Certified correlations of the spin-½ compass J₁–J₂ chain

Each site n ∈ ℤ has a spin Sₙ of length ½ (ħ = 1), and

H = Σₙ [SˣₙSˣₙ₊₁ + 0.75 SᶻₙSᶻₙ₊₂].

Bound the mean of O = SᶻₙSᶻₙ₊₁, averaged over n, in every ground state, and then other correlations.

Bounds are rounded outwards (lower ones down, upper ones up). Widths come from the printed bounds.

The spectrum of O runs from −0.25 to 0.25. A matrix-product state of bond dimension χ = 48 has energy at most U = −0.269 per site. A ground state of H is a trial state for H + tΣₙO, so if that operator's energy is at least L(t), then t⟨O⟩ ≥ L(t) − U.

For t = 1, that operator is the sum of the translates of

K = 0.5 Sˣ₁Sˣ₂ + 0.5 Sˣ₂Sˣ₃ + 0.75 Sᶻ₁Sᶻ₃ + 0.5 Sᶻ₁Sᶻ₂ + 0.5 Sᶻ₂Sᶻ₃.

The sectors of K begin at −0.3402 for even parity under Π(−1)^(s − m) and −0.3402 for odd. So ⟨O⟩ ≥ (−0.341 + 0.269)/1 ≥ −0.072.

For t = −1, take

K = 0.5 Sˣ₁Sˣ₂ + 0.5 Sˣ₂Sˣ₃ + 0.75 Sᶻ₁Sᶻ₃ − 0.5 Sᶻ₁Sᶻ₂ − 0.5 Sᶻ₂Sᶻ₃.

The sectors of K begin at −0.3402 for even parity and −0.3402 for odd. So ⟨O⟩ ≤ (−0.341 + 0.269)/(−1) ≤ 0.072.

Averaged over translations, any state's density matrix on S₁…S₇ has equal marginals on its first and last six spins. Minimizing the energy over all such matrices, at round values of t picked with hindsight from the optimization below, gives:

t | L(t) | ⟨O⟩
−1 | −0.309 | ≤ 0.040
−0.5 | −0.282 | ≤ 0.026
−0.2 | −0.2744 | ≤ 0.027
0.2 | −0.2744 | ≥ −0.027
0.5 | −0.282 | ≥ −0.026
1 | −0.309 | ≥ −0.040

With t optimized for each side, and shown rounded, the interval closes as follows. Each row rests on separate certificates, which are not printed. Widths are fractions of the operator's spectral range.

cluster | L(0) | best t (lower, upper) | ⟨O⟩ | width | time
S₁S₂S₃ | −0.313 | 1.12, −1.12 | −0.071 to 0.071 | 28% | 0.04 s
S₁…S₄ | −0.313 | 1.12, −1.12 | −0.071 to 0.071 | 28% | 0.05 s
S₁…S₅ | −0.2759 | 0.43, −0.43 | −0.031 to 0.031 | 12% | 0.07 s
S₁…S₆ | −0.2745 | 0.39, −0.39 | −0.028 to 0.028 | 11% | 0.1 s
S₁…S₇ | −0.2731 | 0.34, −0.34 | −0.024 to 0.024 | 9.6% | 1 s

Without any U, S₁…S₇ allows −0.25 to 0.25; with U = −0.24999 (χ = 1), −0.057 to 0.057; with U = −0.2598 (χ = 2), −0.043 to 0.043.

The same method bounds other means. The last two columns, from the density matrix that gives L(0) and from the trial state, are uncertified.

operator | spectral range | proved on S₁…S₇ | width | at L(0) | trial state
SˣₙSˣₙ₊₁ | 0.5 | −0.239 to −0.173 | 13% | −0.212 | −0.227
SᶻₙSᶻₙ₊₂ | 0.5 | −0.128 to −0.041 | 17% | −0.081 | −0.056
SᶻₙSᶻₙ₊₁ | 0.5 | −0.024 to 0.024 | 9.6% | 0.000 | 0.000
SʸₙSʸₙ₊₁ | 0.5 | −0.036 to 0.036 | 14% | 0.000 | 0.000
SˣₙSˣₙ₊₂ | 0.5 | 0.175 to 0.244 | 14% | 0.221 | 0.235
SʸₙSʸₙ₊₂ | 0.5 | 0.034 to 0.085 | 10% | 0.059 | 0.049
SˣₙSˣₙ₊₃ | 0.5 | −0.238 to −0.150 | 18% | −0.205 | −0.224
SˣₙSˣₙ₊₄ | 0.5 | 0.137 to 0.238 | 20% | 0.202 | 0.223
SᶻₙSᶻₙ₊₄ | 0.5 | 0.006 to 0.111 | 21% | 0.055 | 0.019

The signs of ⟨SᶻₙSᶻₙ₊₁⟩ and ⟨SʸₙSʸₙ₊₁⟩ stay open.